The mixture A₆B in a two-dimensional trap, with Gaussian forces

Six bosons A of mass 3 and one particle B of mass 1 move in ℝ², each with p²/2m + ½mx² (ħ = ω = 1). A pair at distance r has V = 0.5 exp(−r²) for AA and V = −2 exp(−r²) for AB. E is the ground-state energy.

Bounds, including those on the pairs' levels, are rounded outwards (lower ones down, upper ones up). The gap and percentages come from the printed numbers.

The total mass is 18 + 1 = 19. Post's identity makes H − 1 a sum of pair terms ½wp² + ½kr² + V, with k = mm′/19 and w = (m + m′)²/(19mm′). Bazley's projection certifies their levels.
pair | number | k | w | √(wk) | first order | level ≥
AA | 15 | 9/19 | 4/19 | 0.3158 | 0.3158 + 0.3000 | 0.5873
AB | 6 | 3/19 | 16/57 | 0.2105 | 0.2105 − 0.8571 | −1.0569
So E ≥ 1 + 15 × 0.5873 − 6 × 1.0569 = 3.4681.

The internal kinetic energy of A₆ can be reshared, since any normalized mix of pᵢ − P/N, pⱼ − P′/N′ and two species' relative momentum is conjugate to r, with P and P′ their total momenta. A share s from N bosons of total mass M gives like pairs w = 4s/M, and n unlike pairs √w = Σ√(s(N − 1)²/Mn) + √((M + M′)²/19MM′n). A gives 0.37 (was 18/19) to AA and 0.63 (was 1/19) to AB (0.12 s to optimize).
pair | w, rounded down | √(wk) | first order | level ≥
AA | 0.37 × 2/9 ≥ 0.082222 | 0.1974 | 0.1974 + 0.3530 | 0.5123
AB | [√(0.63 × 25/108) + √(19/108)]² ≥ 0.64210 | 0.3184 | 0.3184 − 0.6630 | −0.6794
Now E ≥ 1 + 15 × 0.5123 − 6 × 0.6794 = 4.6081.

From above take exp(−½Σar²), with a = 0.37 for AA and 0.51 for AB. A pair has ⟨r²⟩ = R and ⟨exp(−r²)⟩ = (1 + R)^(−1), where R is its resistance in a network of conductances a. Modes within A have stiffness 6 × 0.37 + 1 × 0.51 = 2.73. Energies are rounded up.
pair | R | (1/2)a(1/m + 1/m′) | (1/2)kR | ⟨V⟩ | all such pairs
AA | 2/2.73 ≈ 0.7326 | 0.12334 | 0.17352 | 0.28859 | 8.78175
AB | (5/6)/2.73 + 1/3.060 ≈ 0.63205 | 0.34000 | 0.04990 | −1.22545 | −5.01330
With the centre of mass, E ≤ 4.7685.

So 4.6081 ≤ E ≤ 4.7685. The gap 0.1604 is 1.4% of the trial state's Σ|⟨V⟩| = 11.7, and resharing closed 88% of Post's. Gaussians of the unrounded widths overshoot the reshared levels by totals of 0.0889 for AA and 0.0708 for AB, leaving 0.0007 for the trial state's extra kinetic energy and rounding. Attraction wins, as E is below the free 7.

Changing only AB gives:
V for AB | A's share to AB | Post | reshared | upper
2 exp(−r²) | 0.1 | 13.239 | 13.255 | 14.407
−exp(−r²) | 0.39 | 7.704 | 8.134 | 8.259
−4 exp(−r²) | 0.87 | −5.952 | −3.338 | −3.132